Lehmann's and Ritz's bounds from two functions for a particle on the 4-sphere

(a) A particle on the unit 4-sphere has H = −∇² + V with V = (1/4) cos θ − 2 cos²θ (ħ²/2m = 1), where θ is the angle from a pole. E₀ < E₁ < … are its levels among functions of θ alone. Enclose E₀ and E₁ with 2 × 2 matrices.
(b) As in (a), with V = cos θ − 2 cos²θ.

Bounds, including those on roots, are rounded outwards (lower ones down, upper ones up). Percentage gaps come from the rounded numbers as printed.

(a) Here ∇²ψ = ψ″ + 3ψ′ cot θ, with weight sin³θ. With c = cos θ ∈ [−1, 1], V = c/4 − 2c².

Without V, level n is n(n + 3). Since
  V + 9/4 = −2c² + c/4 + 9/4 = (c + 1)(9/4 − 2c) ≥ 0
min–max gives E₂ ≥ 10 − 9/4 = 31/4.

Put K = H − 31/4, and take χ₁ = 1 and χ₂ = c. Then Kχ₁ = −2c² + c/4 − 31/4 and Kχ₂ = −2c³ + c²/4 − 15c/4. Averaging over the normalized measure, ⟨cⁿ⁺²⟩/⟨cⁿ⟩ = (n + 1)/(n + 5) and odd moments vanish, so ⟨c²⟩ = 1/5, ⟨c⁴⟩ = 3/35 and ⟨c⁶⟩ = 1/21. Then
  A₁₁ = (χ₁, Kχ₁) = ⟨−2c² + c/4 − 31/4⟩ = −2/5 − 31/4 = −163/20
  A₁₂ = (χ₁, Kχ₂) = ⟨−2c³ + c²/4 − 15c/4⟩ = 1/20
  A₂₂ = (χ₂, Kχ₂) = ⟨−2c⁴ + c³/4 − 15c²/4⟩ = −6/35 − 3/4 = −129/140
  B₁₁ = (Kχ₁, Kχ₁) = ⟨4c⁴ − c³ + 497c²/16 − 31c/8 + 961/16⟩ = 12/35 + 497/80 + 961/16 = 18653/280
  B₁₂ = (Kχ₁, Kχ₂) = ⟨4c⁵ − c⁴ + 369c³/16 − 23c²/8 + 465c/16⟩ = −3/35 − 23/40 = −37/56
  B₂₂ = (Kχ₂, Kχ₂) = ⟨4c⁶ − c⁵ + 241c⁴/16 − 15c³/8 + 225c²/16⟩ = 4/21 + 723/560 + 45/16 = 3607/840
and the overlaps are S = [[1, 0], [0, 1/5]]. A is negative definite, with determinant 1051/140.

Write E = 31/4 − s. Ritz's det(A + sS) = 0 is 140s² − 1786s + 5255 = 0, with roots of at least 8.1535 and 4.6036. Lehmann's det(B + sA) = 0 is 220710s² − 2831632s + 8397337 = 0, with roots of at most 8.1764 and 4.6533. The latter is Ritz's method for 1/K on the vectors Kχ, and gives lower bounds on E₀ and E₁, since K has no third negative level.

So −0.4264 ≤ E₀ ≤ −0.4035 and 3.0967 ≤ E₁ ≤ 3.1464, gaps of 0.64% and 1.4% of the numerical spacing. The uncertified numerical values are −0.42316 and 3.12871.

(b) With c = cos θ ∈ [−1, 1], V = c − 2c².

Without V, level n is n(n + 3). Since
  V + 3 = −2c² + c + 3 = (c + 1)(3 − 2c) ≥ 0
min–max gives E₂ ≥ 10 − 3 = 7.

Put K = H − 7, and take χ₁ = 1 and χ₂ = c. Then Kχ₁ = −2c² + c − 7 and Kχ₂ = −2c³ + c² − 3c. Averaging over the normalized measure, ⟨cⁿ⁺²⟩/⟨cⁿ⟩ = (n + 1)/(n + 5) and odd moments vanish, so ⟨c²⟩ = 1/5, ⟨c⁴⟩ = 3/35 and ⟨c⁶⟩ = 1/21. Then
  A₁₁ = (χ₁, Kχ₁) = ⟨−2c² + c − 7⟩ = −2/5 − 7 = −37/5
  A₁₂ = (χ₁, Kχ₂) = ⟨−2c³ + c² − 3c⟩ = 1/5
  A₂₂ = (χ₂, Kχ₂) = ⟨−2c⁴ + c³ − 3c²⟩ = −6/35 − 3/5 = −27/35
  B₁₁ = (Kχ₁, Kχ₁) = ⟨4c⁴ − 4c³ + 29c² − 14c + 49⟩ = 12/35 + 29/5 + 49 = 386/7
  B₁₂ = (Kχ₁, Kχ₂) = ⟨4c⁵ − 4c⁴ + 21c³ − 10c² + 21c⟩ = −12/35 − 2 = −82/35
  B₂₂ = (Kχ₂, Kχ₂) = ⟨4c⁶ − 4c⁵ + 13c⁴ − 6c³ + 9c²⟩ = 4/21 + 39/35 + 9/5 = 326/105
and the overlaps are S = [[1, 0], [0, 1/5]]. A is negative definite, with determinant 992/175.

Write E = 7 − s. Ritz's det(A + sS) = 0 is 35s² − 394s + 992 = 0, with roots of at least 7.455 and 3.801. Lehmann's det(B + sA) = 0 is 2604s² − 29665s + 76126 = 0, with roots of at most 7.488 and 3.905.

So −0.488 ≤ E₀ ≤ −0.455 and 3.095 ≤ E₁ ≤ 3.199, gaps of 0.91% and 2.9% of the numerical spacing. The uncertified numerical values are −0.4806 and 3.1508.